Weighted cluster bounds for the depleted Kondo model on the diamond chain at n = 11/9

Spin-½ electrons move on an infinite one-dimensional lattice with sites A, B and C in each cell. Each site i of kind B or C also has a localized spin ½, labelled i′. Each cell's bonds, with the far end's cell offset in brackets, are A–B, A–C, B–A(1), C–A(1). Coordination numbers are 4 for A, and 2 for B and C.

  H = −Σ_bonds t T_ij + Σ_sites J_K S_i·S_i′,

with T_ij = Σ_σ (c†_iσ c_jσ + h.c.), n_i = n_i↑ + n_i↓ and S_i the spin at i. Here t = 1; J_K = 0 on A; J_K = −2 on B and C. There are n = 11/9 electrons per site, or 11/3 per cell, and e is the ground-state energy per site. How well do clusters of 2 to 6 sites, and stars, bound e from below?

Bounds are rounded outwards (lower ones down, upper ones up), and levels are rounded down unless marked “about”. Unless stated otherwise, gaps and percentages come from the printed numbers.

Single bonds. Sharing each site's terms equally among its bonds writes H − μ Σ n_i, with μ = 2.6, as a sum of two-site operators h.
  4 per cell (1 = A, 2 = B): h = −T_12 − S_2·S_2′ − 0.65 n_1 − 1.3 n_2. With N = 0 to 4 electrons the lowest levels are 0, −1.1 − 0.05√481 ≥ −2.1966, −4.0855, −3.05 − 0.2√26 ≥ −4.0699 and −3.9.
A cell has ⟨Σ n_i⟩ = 11/3, so e ≥ [4 × (−4.0855) + 2.6 × 11/3]/3 ≥ −2.2696.

Stars. Give each site its own terms, with μ = 0.5, and half of each of its bonds. Its neighbours then enter through a single orbital 2, with hopping ½√(Σt²).
  A: Σt² = 4 × 1², so h = −T_12 − 0.5 n_1, with lowest levels 0, −0.25 − 0.25√17 ≥ −1.2808, −0.5 − 0.5√17 ≥ −2.5616, −0.75 − 0.25√17 ≥ −1.7808 and −1 for N = 0 to 4.
  B and C: Σt² = 2 × 1², so h = −√0.5 T_12 − 2 S_1·S_1′ − 0.5 n_1, with lowest levels 0, −0.5 − 0.5√3 ≥ −1.3661, −2.1346, −1 − 0.5√2 ≥ −1.7072 and −1 for N = 0 to 4.
So e ≥ [−2.5616 + 2 × (−2.1346) + 0.5 × 11/3]/3 ≥ −1.6659.

Upper bounds come from trial states. Uncorrelated sites, filled at random so as to minimize just the on-site terms, have energy −1/3. A Fermi sea among frozen local spins in a tripled cell (a net spin of 0.21 per site, densities that differ by up to 0.39 on equivalent sites) gives e ≤ −1.3080. Matrix-product states of bond dimension 16, 40 and 100 give e ≤ −1.2961, −1.3212 and −1.3249. A gap is the distance from a lower bound to −1.3249, relative to the energy −1/3 + 1.3249 ≈ 0.9916 gained over the uncorrelated sites.

Anderson's clusters. Averaging a ground state over the lattice's symmetries keeps its energy and gives equivalent terms equal means. The equivalent sites are B ~ C. So if a cluster operator h has the same total coefficient, for each type of term, as one cell of H − μ Σ n_i, then 3e − (11/3)μ = ⟨h⟩, which is at least the lowest level λ of h over all sectors of particle number and Sᶻ. Each bound has its own best μ, and a cluster's means refer to a mixture of the lowest states of h with the right density. The table gives the lower bound on e when each total is shared equally, and when the shares are optimized. Sites are named by position, so B1 is site B of cell 1.
row | sites | shape | bonds | largest sector | equal weights | optimized | gap | seconds
(a) | A0 B0 C0 | path | 2 | 28 | −1.9843 | −1.9843 | 66% | <0.1
(b) | A0 B0 A1 | path | 2 | 18 | −1.9376 | −1.9376 | 62% | <0.1
(c) | A0 B0 C0 A1 | 4-ring | 4 | 104 | −1.4996 | −1.4996 | 18% | <0.1
(d) | A0 B0 C0 A1 B1 | 4-ring, one dangling site | 5 | 650 | −1.5664 | −1.4661 | 14% | 0.9
(e) | A0 B0 C0 A1 B1 C1 | 4-ring, two dangling sites | 6 | 4272 | −1.5209 | −1.4499 | 13% | 4
With equal weights (d) and (e) each lose to some smaller cluster. Optimized, (d) with 5 sites beats every equal-weight row.

Number the sites as listed, from 1. Row (d) has bonds 12 13 24 34 45. Its optimized weights, at μ = 0.4, round to
  h = −1.71(T_12 + T_13)/2 − 2.03(T_24 + T_34)/2 − 0.26 T_45 − 3.88(S_2·S_2′ + S_3·S_3′)/2 − 0.12 S_5·S_5′ − 0.1 n_1 − 0.3 n_4 − 0.67(n_2 + n_3)/2 − 0.13 n_5.
With 0, 1, 2, … electrons the lowest levels are about 0.00, −2.43, −4.55, −5.21, −5.55, −5.862, −5.865, −5.865, −5.834, −4.26, −2.40. The proved minimum gives e ≥ [−5.8654 + 0.4 × 11/3]/3 ≥ −1.4663. A separate certificate, not shown, has less rounded coefficients, and its own minimum over all particle numbers gives −1.4661.

Row (e) has bonds 12 13 24 34 45 46. In its certificate, at μ = 0.33, h is the sum over rows of the coefficient times the average of the operators.
operators | equal share | mean at equal shares (uncertified) | optimized coefficient, rounded
T_ij, total −4:
  T_12, T_13 | 1/3 | 1.23 | −1.25
  T_24, T_34 | 1/3 | 0.65 | −2
  T_45, T_46 | 1/3 | 1.21 | −0.75
S_i·S_i′ on B and C, total −4:
  S_2·S_2′, S_3·S_3′ | 1/2 | 0.12 | −3.39
  S_5·S_5′, S_6·S_6′ | 1/2 | 0.10 | −0.61
n_i on A, total −0.33:
  n_1 | 1/2 | 1.08 | −0.07
  n_4 | 1/2 | 1.07 | −0.26
n_i on B and C, total −0.66:
  n_2, n_3 | 1/2 | 1.15 | −0.57
  n_5, n_6 | 1/2 | 1.44 | −0.09
The levels are about 0.00, −2.19, −4.12, −4.70, −5.12, −5.46, −5.562, −5.561, −5.558, −5.37, −5.13, −3.68, −1.98. The proved minimum gives e ≥ [−5.5617 + 0.33 × 11/3]/3 ≥ −1.4506. A separate certificate with less rounded coefficients gives −1.4499. Equal weights let ⟨T_12⟩ exceed ⟨T_24⟩ by 0.58, and the optimum brings both to about 0.97.

Reweighting (e) gains 0.0710, or 36% of its gap at equal weights. By the unrounded bounds of separate runs, reweighting only T_ij gives 78% of that gain, only n_i gives 3% and only S_i·S_i′ gives 1%. Reweighting all but T_ij gives 4%, all but n_i gives 79% and all but S_i·S_i′ gives 87%.

The gap 0.1250 of (e) splits among the terms of H by the difference of their uncertified means:
term | coefficient per site | mean in the bound | in the best trial state | part of the gap
T_ij | −4/3 | 0.9724 | 0.8717 | 0.134
S_i·S_i′ on B and C | −4/3 | 0.1150 | 0.1221 | −0.009

Result: −1.4499 ≤ e ≤ −1.3249, a gap of 13%. The lower bound comes from the separate certificate for row (e). The best mean-field energy found, −1.3080, is too high by 0.0169 to 0.1419.